Consistent marginals for the cluster chain in a field

Each site n ∈ ℤ has a spin ½, with Pauli matrices Xₙ, Yₙ, Zₙ, and

H = Σₙ [−XₙZₙ₊₁Xₙ₊₂ − Zₙ].

Bound the ground-state energy per site, e, by requiring a cluster's density matrix to look translation invariant.

Gaps and percentages come from the printed, rounded numbers.

On sites 1…5, sharing each term equally among its copies gives

K = −(1/3) (X₁Z₂X₃ + X₂Z₃X₄ + X₃Z₄X₅) − (1/5) (Z₁ + Z₂ + Z₃ + Z₄ + Z₅),

whose translates add up to H. The sectors of K begin at −1.3817 for even parity of the number of steps down from all spins up and −1.281 for odd. So e ≥ −1.3817 (bounds are verified and rounded outwards). Averaged over translations, the true state has the same reduced density matrix (marginal) on sites 1…4 and on 2…5, and minimizing ⟨K⟩ under that condition raises the bound to −4/3. To see what matters, each row below requires one more operator to have the same mean on all its copies in the cluster. Each was picked for its gain and simplicity, from up to 13 tried at that step.

operator | copies' means in the previous optimal density matrix | e ≥ | part of the full gain so far
ZₙZₙ₊₂ | 0.69, 1.00, 0.69 | −1.3555 | 54%
Zₙ | 0.75, 0.67, 0.61, 0.67, 0.75 | −1.3334 | 99.9%

The multipliers of these conditions add terms that cancel between translates. Rounded, they give the certificate

K′ = −0.335 X₁Z₂X₃ − 0.33 X₂Z₃X₄ − 0.335 X₃Z₄X₅ − 0.055 Z₁ − 0.225 Z₂ − 0.44 Z₃ − 0.225 Z₄ − 0.055 Z₅ − 0.055 Z₁Z₃ + 0.11 Z₂Z₄ − 0.055 Z₃Z₅.

The sectors of K′ begin at −1.33474 for even parity and −1.327 for odd. So e ≥ −1.3348. The last row's −1.3334 uses the multipliers before rounding, and the full −4/3 uses all the conditions, in separate certificates.

On sites 1…7, equal shares give −1.34551, and equal marginals on 1…6 and on 2…7 give −1.3066.

operator | copies' means in the previous optimal density matrix | e ≥ | part of the full gain so far
Zₙ | 0.73, 0.76, 0.58, 0.64, 0.58, 0.76, 0.73 | −1.3213 | 62%
XₙZₙ₊₁Xₙ₊₂ | 0.68, 0.67, 0.59, 0.67, 0.68 | −1.3066 | 100%

Rounded, the multipliers of these conditions give

K″ = −0.25 X₁Z₂X₃ − 0.5 X₃Z₄X₅ − 0.25 X₅Z₆X₇ − 0.05 Z₁ − 0.45 Z₃ − 0.4 Z₅ − 0.1 Z₇.

The sectors of K″ begin at −1.30723 for even parity and −1.30723 for odd. So e ≥ −1.3073. The last row's −1.3066 uses the multipliers before rounding, in a separate certificate.

Matrix-product states of bond dimension χ give e ≤ −1.259 (χ = 2), −1.271 (χ = 4), −1.272 (χ = 8) and −1.273 (χ = 16 to 32). The best product state found has −1.125, so the correlation energy is about 0.148. The table's three lower bounds impose no condition, equal means for the terms of H, and equal marginals. The gap from the third to −1.273 is given relative to the correlation energy.

cluster | states | no condition | terms of H | marginals | gap | time
1, 2, 3 | 8 | −1.536 | −1.415 | −1.415 | 96% | 0.02 s
1…4 | 16 | −1.415 | −1.415 | −1.415 | 96% | 0.02 s
1…5 | 32 | −1.3817 | −4/3 | −4/3 | 41% | 0.03 s
1…6 | 64 | −1.359 | −4/3 | −4/3 | 41% | 0.05 s
1…7 | 128 | −1.34551 | −1.3066 | −1.3066 | 23% | 0.4 s

Hence −1.3066 ≤ e ≤ −1.273. The lower bound comes from the marginals on sites 1…7, by a separate certificate that is not printed. On sites 1…7, operators outside H add nothing to the digits of −1.3066.

uncertified mean | optimum on 5 spins | on 7 | trial state
XₙZₙ₊₁Xₙ₊₂ | 0.667 | 0.653 | 0.637
Zₙ | 0.667 | 0.653 | 0.637
ZₙZₙ₊₂ | 0.667 | 0.604 | 0.540

The optimum has entropy 0.65 bits on sites 1…5 but 1.30 on 1…4, a drop that no translation-invariant state can have. On 1…7 the drop is 0.67 bits.

With coefficient g on O = Zₙ, equal marginals within sites 1…6 and freshly optimized trial states with χ ≤ 16 give:

g | e ≥ | e ≤ | product state | gap | ⟨O⟩ at the optimum | in the trial state
−0.25 | −1.0176 | −1.0156 | −0.6328 | 0.52% | 0.148 | 0.126
−0.5 | −1.078 | −1.063 | −0.781 | 5.3% | 0.333 | 0.259
−1 | −4/3 | −1.273 | −1.125 | 41% | 0.667 | 0.636
−1.5 | −1.716 | −1.671 | −1.531 | 32% | 0.837 | 0.877
−2 | −2.155 | −2.127 | −2.000 | 22% | 0.911 | 0.934